Seven quantum particles joined as a network of 12 bonds: bounds from springs

Seven distinguishable particles of mass 1 move in the three-dimensional continuum at zero total momentum. They are bonded along 12, 13, 14, 15, 23, 24, 25, 27, 34, 35, 45, 67, and H = Σpᵢ²/2mᵢ + Σ_bonds v(r), with ħ = 1. Bound the ground-state energy E for v = −1/r and v = r^(3/2).

Bounds are rounded outwards (lower ones down, upper ones up), and the constants in their formulas in the safe direction. Percentages come from the printed numbers.

If the kinetic energy is at least Σap², with each p conjugate to its bond, then E is at least the sum of the lowest levels e(a) of ap² + v. The naive split divides each particle's 1/2m equally among its bonds. Any springs kr²/2 on the bonds give a split that wastes nothing: if their ground state has ⟨r²⟩ = (3/2)D on a bond, then a = kD²/2 and p = Σₗ⟨rₗ·r⟩pₗ/⟨r²⟩ (optimized Hall–Post). In the tables D, a and e are rounded down in turn, and sums count each bond of a row. For k = 1 the normal modes' z = ω² solve (z − 5)³(z³ − 9z² + 19z − 7) = 0, and are 0.466, 2.48, 5, 5, 5, 6.05, so Σω = ΣD ≈ 11.43.
bonds | naive a | D | a
12, 23, 24, 25 | 1/8 + 1/10 = 9/40 | 0.873453 | 0.381460
13, 14, 15, 34, 35, 45 | 1/8 + 1/8 = 1/4 | 0.894427 | 0.399999
27 | 1/10 + 1/4 = 7/20 | 1.213179 | 0.735901
67 | 1/2 + 1/4 = 3/4 | 1.352847 | 0.915097

For v = −1/r, scaling gives e(a) = −0.25/a. The best springs obey k ∝ 1/D^(3/2), solved by iteration (0.06 s) and rounded.
bond | naive e | e at k = 1 | tuned k | D | a | e
12 (×4) | −1.1112 | −0.6554 | 1 | 0.8907 | 0.3966 | −0.6304
13 (×6) | −1.0000 | −0.6251 | 0.98 | 0.9016 | 0.3983 | −0.6277
27 | −0.7143 | −0.3398 | 0.21 | 2.5313 | 0.6727 | −0.3717
67 | −0.3334 | −0.2732 | 0.095 | 4.2712 | 0.8665 | −0.2886
Summing over bonds gives E ≥ −11.4925 (naive), −6.9852 (k = 1) and −6.9481 (tuned k). Parabolas α + 0.176 kr²/2 that touch v lie above it, so envelope theory gives Σα + (3/2)Σω ≤ −9.2554 + 14.7036 × √0.176, and E ≤ −3.0868. A Gaussian with variances sD has ⟨H⟩ ≤ 3.6759/s − 9.3106/√s, so E ≤ −5.8956 at s = 0.623. Write it as exp(−ρ²/4s). Any function of this hyperradius ρ sees at most −0.81687∇² − 37.828/ρ in 18 dimensions, the operator that reproduces those terms, so E ≤ −6.0614.
Thus −6.9481 ≤ E ≤ −6.0614. Relative to the best upper bound, the three splits fall short by 90%, 15% and 15%, and the envelope misses by 49%. Tuning the springs closes 4% of the gap left at k = 1.

For v = r^(3/2), scaling gives e(a) ≥ 2.70809 a^(3/7). The best springs obey k ∝ 1/D^(1/4), solved by iteration (0.06 s) and rounded.
bond | naive e | e at k = 1 | tuned k | D | a | e
12 (×4) | 1.428 | 1.791777 | 1 | 0.876132 | 0.383803 | 1.796485
13 (×6) | 1.494 | 1.828592 | 0.99 | 0.898026 | 0.399193 | 1.827012
27 | 1.726 | 2.374573 | 0.91 | 1.267562 | 0.731054 | 2.367858
67 | 2.393 | 2.607047 | 0.88 | 1.440591 | 0.913133 | 2.604648
Summing over bonds gives E ≥ 18.795 (naive), 23.120280 (k = 1) and 23.120518 (tuned k). Parabolas α + 1.47 kr²/2 that touch v lie above it, so envelope theory gives Σα + (3/2)Σω ≤ 3.448 + 16.891 × √1.47, and E ≤ 23.928. A Gaussian with variances sD has ⟨H⟩ ≤ 4.22251/s + 25.0850 s^(3/4), so E ≤ 23.140 at s = 0.426. Functions of its hyperradius see at most −0.938336∇² + 2.90029 ρ^(3/2) in 18 dimensions, so E ≤ 23.136.
Thus 23.120518 ≤ E ≤ 23.136. Relative to the best upper bound, the three splits fall short by 19%, 0.068% and 0.067%, and the envelope misses by 3.4%. Tuning the springs closes 2% of the gap left at k = 1.